The one-dimensional soft-Coulomb model of He₂²⁺

Two electrons on a continuous line repel by w(r) = 1/√(r² + 2.25), in atomic units. Fixed nuclei of charges 2 and 2 at x = −0.75 and 0.75 attract each with v(x) = −2/√((x + 0.75)² + 2.25) − 2/√((x − 0.75)² + 2.25). E is the lowest singlet, and E′ the second singlet. Nuclear repulsion is not included.

Bounds, including those on v and orbital energies, are rounded outwards (lower ones down, upper ones up). Tabulated gaps come from the printed numbers.

Cutting the line at ±9 with Neumann conditions can only lower E, and v ≥ −0.442 outside. With one or two electrons out there, their repulsion dropped and the rest bounded as below, the energy is at least −2.078 − 0.442 = −2.520 or −2 × 0.442 = −0.884. So a lower bound for |x| < 9 holds on the whole line, up to −2.520.

At the nuclei, v(0.75) = −2/√4.5 − 4/3 = −2.276. Inside the cuts, orbitals 1 to 5 have energies of at least −2.078, −1.506, −1.075, −0.793, −0.608. Dropping w gives E ≥ −2 × 2.078 = −4.156.

A preliminary trial state gives E ≤ −3.62. Bazley's inequality w ≥ P[P(w + c)⁻¹P]⁻¹P − c holds for any projection P and shift c > 0. If P keeps the orbital products with energy under the cutoff −3.62 + c, all others stay at or above −3.62, and a finite matrix gives the bound. For the orbitals (1,1) alone, ⟨w⟩ ≈ 0.546 would become 1/1.854 − 0.02 ≈ 0.519 at c = 0.02. The cutoff −3.6 keeps one singlet and gives −3.637. The best trial state's main configurations in the first eight orbitals have these uncertified weights.
orbitals | energy | in that matrix's lowest state | in the best trial state
(1,1) | −2 × 2.078 = −4.156 | 1.0000 | 0.9886
(1,3) | −2.078 − 1.075 = −3.153 | left out | 0.0063
(2,2) | −2 × 1.506 = −3.012 | left out | 0.0045
(1,5) | −2.078 − 0.608 = −2.686 | left out | 0.0002
all others | – | under 0.0005 | 0.0004

Rayleigh–Ritz with walls at ±9 gives upper bounds, and gaps are relative to w's effect, 0.535.
c | cutoff | Neumann states | lower | upper | gap | time
0.02 | −3.6 | 1 | −3.637 | −3.609 | 5.2% | 20 ms
0.7 | −2.92 | 4 | −3.6216 | −3.6196 | 0.37% | 20 ms
1.5 | −2.12 | 13 | −3.62084 | −3.62040 | 0.082% | 20 ms
3 | −0.62 | 48 | −3.620719 | −3.620661 | 0.011% | 30 ms
10 | 6.38 | 242 | −3.6207067 | −3.6207059 | 0.00015% | 60 ms
So −3.6207067 ≤ E ≤ −3.6207059. Even without w, the enclosures of the orbital energies would leave a gap of 4.2×10⁻⁷. Removing one electron leaves He₂³⁺ in [−2.07779, −2.07778], costing 1.5429159 to 1.5429267.

The same method encloses the other state.
state | bound without w (inside the cuts) | main orbitals and weight | lower | upper | minus E
second singlet | −3.584 | (1,2), 97% | −3.0748719 | −3.0748689 | [0.5458340, 0.5458378]

Moving the two nuclei gives:
distance | nuclear repulsion | that plus E | E′ − E
0.5 | 4w(0.5) = 2.5298 | [−1.32168, −1.32166] | [0.65738, 0.65741]
1 | 4w(1) = 2.2188 | [−1.53952, −1.53951] | [0.61147, 0.61149]
1.5 | 4w(1.5) = 1.88561808 | [−1.7350887, −1.7350878] | [0.5458340, 0.5458378]
2 | 4w(2) = 1.6000 | [−1.85807, −1.85806] | [0.47216, 0.47218]
3 | 4w(3) = 1.1926 | [−1.93331, −1.93330] | [0.34028, 0.34030]
The total falls at each step outwards.